Ground-state phase diagram of the hard-core lattice gas on the body-centred tetragonal lattice

The infinite body-centred tetragonal lattice consists of the integer points (x, y, z) with all three coordinates even or all odd, with metric R² = x² + y² + 3z². Each site has an occupation n = 0 or 1, and H = Σ V nᵢnⱼ − Σ μ nᵢ, counting each pair once, with couplings labelled by symmetry class. No two particles may form a pair of class 1.

class | R² | example | pairs per site
1 | 4 | (0,0,0) to (2,0,0) | 2
2 | 5 | (0,0,0) to (1,1,1) | 4
3 | 8 | (0,0,0) to (2,2,0) | 2
4 | 12 | (0,0,0) to (0,0,2) | 1

Bound the ground-state energy per site, E₀, for all real V₂, V₃, V₄ and μ.

With spatial averages θ = ⟨n⟩ and P = ⟨nᵢnⱼ⟩, the energy per site is E = −μθ + 4V₂P₂ + 2V₃P₃ + V₄P₄. An inequality that holds in every state of a small cluster can be averaged over all the cluster's symmetry images. That makes it a linear constraint on these moments in any configuration, periodic or not. Below, a, b, c, … are the values on a cluster's sites, in order, and brackets give the classes of their pairs.

On the pair a (0,0,0), b (2,2,0) [in class 3], L₁ = ⟨a(1−b)⟩ = θ − P₃ ≥ 0.
On (0,0,0), (0,0,2) [in class 4], L₂ = ⟨b(1−a)⟩ = θ − P₄ ≥ 0.
On the triangle a (0,0,0), b (2,0,0), c (1,1,1) [ab excluded; ac, bc in class 2], the integer N = a+b−c has ⟨N⟩ = θ and ⟨N²⟩ = 3θ − 4P₂, so N(N−1) ≥ 0 gives L₃ = θ − 2P₂ ≥ 0.
On the square a (0,0,0), b (2,0,0), c (0,2,0), d (2,2,0) [ab, ac, bd, cd excluded; ad, bc in 3], N = a+b+c+d has ⟨N⟩ = 4θ and ⟨N²⟩ = 4θ + 4P₃, so (N−1)(N−2) ≥ 0 gives L₄ = 1 − 4θ + 2P₃ ≥ 0.
On the tetrahedron a (0,0,0), b (2,0,0), c (1,−1,1), d (1,1,1) [ab, cd excluded; ac, ad, bc, bd in 2], N = a+b+c+d has ⟨N⟩ = 4θ and ⟨N²⟩ = 4θ + 8P₂, so (N−1)(N−2) ≥ 0 gives L₅ = 1 − 4θ + 4P₂ ≥ 0.
On a (0,0,0), b (2,0,0), c (0,2,0), d (2,2,0), e (1,1,1) [ab, ac, bd, cd excluded; ae, be, ce, de in 2; ad, bc in 3], N = a+b+c+d−e has ⟨N⟩ = 3θ and ⟨N²⟩ = 5θ − 8P₂ + 4P₃, so N(N−1) ≥ 0 gives L₆ = θ − 4P₂ + 2P₃ ≥ 0.
On the sites of L₆, N = a+b+c+d+e has ⟨N⟩ = 5θ and ⟨N²⟩ = 5θ + 8P₂ + 4P₃, so (N−1)(N−2) ≥ 0 gives L₇ = 1 − 5θ + 4P₂ + 2P₃ ≥ 0.
On the octahedron a (1,1,−1), b (0,0,0), c (2,0,0), d (0,2,0), e (2,2,0), f (1,1,1) [bc, bd, ce, de excluded; ab, ac, ad, ae, bf, cf, df, ef in 2; be, cd in 3; af in 4], N = b+c+d+e−a−f has ⟨N⟩ = 2θ and ⟨N²⟩ = 6θ − 16P₂ + 4P₃ + 2P₄, so N(N−1) ≥ 0 gives L₈ = 2θ − 8P₂ + 2P₃ + P₄ ≥ 0.
On the sites of L₈, N = a+b+c+d+e+f has ⟨N⟩ = 6θ and ⟨N²⟩ = 6θ + 16P₂ + 4P₃ + 2P₄, so (N−1)(N−2) ≥ 0 gives L₉ = 1 − 6θ + 8P₂ + 2P₃ + P₄ ≥ 0.

These, with the obvious P₂ ≥ 0, P₃ ≥ 0 and P₄ ≥ 0, enclose a polytope with 13 vertices. As E is linear, its least value at a vertex bounds E₀ from below.

vertex | k with Lₖ = 0 | θ | P₂ | P₃ | P₄ | E
I | 1, 2, 3, 6, 8 | 0 | 0 | 0 | 0 | 0
II | 1, 2, 3, 4, 5 | 1/2 | 1/4 | 1/2 | 1/2 | (2V₂ + 2V₃ + V₄ − μ)/2
III | 2, 3, 4, 6, 8 | 1/3 | 1/6 | 1/6 | 1/3 | (2V₂ + V₃ + V₄ − μ)/3
IV | 4, 5, 7, 9 | 1/3 | 1/12 | 1/6 | 0 | (V₂ + V₃ − μ)/3
V | 1, 3, 4, 5, 8 | 1/2 | 1/4 | 1/2 | 0 | (2V₂ + 2V₃ − μ)/2
VI | 4, 6, 7, 8, 9 | 1/4 | 1/16 | 0 | 0 | (V₂ − μ)/4
VII | 1, 2, 5 | 1/4 | 0 | 1/4 | 1/4 | (2V₃ + V₄ − μ)/4
VIII | 1, 5, 9 | 1/4 | 0 | 1/4 | 0 | (2V₃ − μ)/4
IX | 2, 5, 7, 9 | 1/4 | 0 | 1/8 | 1/4 | (V₃ + V₄ − μ)/4
X | 2, 7, 9 | 1/5 | 0 | 0 | 1/5 | (V₄ − μ)/5
XI | 2, 4, 5, 7 | 1/3 | 1/12 | 1/6 | 1/3 | (V₂ + V₃ + V₄ − μ)/3
XII | 9 | 1/6 | 0 | 0 | 0 | −μ/6
XIII | 2, 4, 6, 7 | 1/4 | 1/16 | 0 | 1/4 | (V₂ + V₄ − μ)/4

Periodic structures realize these:
I: the empty lattice.
II: particles only where x − y ≡ 0 mod 4 (2-site cell, space group Cmmm).
III: particles only where x − y ≡ 0 mod 3 (3-site cell, space group Fmmm).
IV: particles only where x + y + z ≡ 0 mod 3 (3-site cell, space group C2/m).
V: particles only where x + y + z ≡ 0, 1 mod 4 (4-site cell, space group I4₁/amd).
VI: particles only at (0,0,0), with periods (1,1,1), (3,−1,−1), (−1,3,−1) (4-site cell, space group C2/m).
VII: particles only at (0,0,0), with periods (2,2,0), (2,−2,0), (0,0,2) (4-site cell, space group P4/mmm).
VIII: particles only where x + y + z ≡ 0 mod 4 (4-site cell, space group I4/mmm).
IX: particles only where 3x − y ≡ 0 mod 8 (4-site cell, space group Immm).
X: particles only where 2x + y ≡ 0 mod 5 (5-site cell, space group I4/m).
XI: particles only where 2x + y ≡ 0, 1 mod 6 (6-site cell, space group Cmcm).
XII: particles only where 3x + 2y + 3z ≡ 0 mod 12 (6-site cell, space group C2/m).
XIII: particles only at (0,0,0), (3,1,1), with periods (0,0,2), (4,0,0), (0,4,0) (8-site cell, space group Cmcm).

As all 13 are realized, the bound is always exact. A realized vertex is a ground state wherever no adjacent vertex (in brackets) is lower, for example:
XI: 4V₂ + 4V₃ + V₄ ≥ μ (II), V₄ ≤ 0 (IV), μ ≥ 4V₂ + V₃ + V₄ (IX), μ ≥ V₂ + 4V₃ + V₄ (XIII).
XII: μ ≥ 0 (I), 3V₂ ≥ μ (VI), 6V₃ ≥ μ (VIII), 6V₄ ≥ μ (X).
XIII: μ ≥ V₂ + V₄ (I), 5V₂ + 4V₃ + V₄ ≥ μ (III), V₄ ≤ 0 (VI), μ ≥ 5V₂ + V₄ (X), V₂ + 4V₃ + V₄ ≥ μ (XI).

The last table starts from the box in which each moment has its own range, and admits the Lₖ by cluster size. It counts the region's vertices and those that a structure realizes. The searches whose results were kept took 0.02 s, with candidate clusters and inequalities already listed.

inequalities | vertices | realized | relative volume
none | 16 | 1 | 929
up to 2 sites | 10 | 1 | 310
up to 3 sites | 9 | 1 | 116
up to 4 sites | 9 | 5 | 1.21
up to 5 sites | 15 | 12 | 1.08
up to 6 sites | 13 | 13 | 1.00